Temple and Schur bounds for Mn₄ as a cubane

Sites 1, 2, 3 are Mn⁴⁺ (s = 3/2); site 4 is Mn³⁺ (s = 2). H = Σ J Sᵢ·Sⱼ over 6 bonds (model values, cm⁻¹):
J = 30 on 2–4, 3–4
J = 26 on 1–4
J = −20 on 1–2, 1–3, 2–3
Bound E(S), the lowest energy of total spin S, and find the ground state's spin.

Bounds are rounded outwards (lower ones down, upper ones up), and the squared elements w and the terms of Schur's sum are rounded up. Errors and differences come from the printed numbers.

With S(…) summing spins, H is H₀ = −20 S₁·S₃ − 20 S(1,3)·S₂ + 30 S(1,2,3)·S₄ plus V = −4 S₁·S₄. If S(1,3) and S(1,2,3) have spins a and b, H₀ has Kambe's levels ε = −25 b(b+1) + 15 S(S+1) + 22.5. Also −4 S₁·S₄ ≥ −4×(3/2)×2 = −12.

By Weyl, a sector's nth level is at least its nth ε − 12; ρ is this bound for n = 2. Its first Kambe state has ⟨H⟩ = η ≥ E, where each bond of V adds J × projection factors × the dot product of the groups it joins. V's squared elements w to other states follow from 6j symbols, and only nonzero ones are listed. Temple gives E ≥ η − Σw/(ρ − η) if η < ρ. The Schur complement gives E ≥ L if L < ρ and Σ w/(ε − 12 − L) ≤ η − L.

S = 5/2, 12 multiplets: (a, b) = (3, 9/2) at ε = −465, (2, 7/2) at −240, (3, 7/2) at −240, (1, 5/2) at −65, …
  η = −465 − 4×(1/3)×(−11) = −1351/3, between −450.33334 and −450.33333, and ρ = −252.
  To (2, 7/2) at −240: w = 4²×25/24 < 16.667
  To (3, 7/2) at −240: w = 4²×25/72 < 5.5556
  Temple: E ≥ −450.33334 − 22.2226/198.33333 ≥ −450.4454.
  Schur: L = −450.4454 works, as 16.667/198.4454 + 5.5556/198.4454 ≤ 0.08399 + 0.028 = 0.11199 ≤ 0.11206.

S = 7/2, 10 multiplets: (a, b) = (3, 9/2) at ε = −360, (2, 7/2) at −135, (3, 7/2) at −135, (1, 5/2) at 40, …
  η = −360 − 4×(1/3)×(−15/2) = −350, and ρ = −147.
  To (2, 7/2) at −135: w = 4²×33/16 = 33
  To (3, 7/2) at −135: w = 4²×11/16 = 11
  Temple: E ≥ −350 − 44/203 ≥ −350.217.
  Schur: L = −350.217 works, as 33/203.217 + 11/203.217 ≤ 0.1624 + 0.0542 = 0.2166 ≤ 0.217.

Diagonalization certifies −450.435998 ≤ E(5/2) ≤ −450.435997. Errors from that upper end, relative to η − E ≈ −450.33333 + 450.435997 = 0.102667, with Schur and Ritz keeping the lowest Kambe states exactly:
  Weyl: ≥ −477 (25874%)
  Temple: ≥ −450.4454 (9.2%)
  1 state: ≥ −450.4454 (9.2%), ≤ −450.33333 (100%)
  3 states: ≥ −450.436001 (<0.01%), ≤ −450.435916 (0.079%)
Second-order perturbation theory, −450.33333 − 16.667/225 − 5.5556/225 ≈ −450.4321, is too high by 3.8% of η − E.

For other spins Weyl gives E(3/2) ≥ −327 from (2, 7/2), E(9/2) ≥ −237 from (3, 9/2), E(1/2) ≥ −197 from (1, 5/2), and no less for the rest. So S = 5/2 is lowest, by between −350.217 + 450.435997 = 100.218997 and −350 + 450.435998 = 100.435998 cm⁻¹.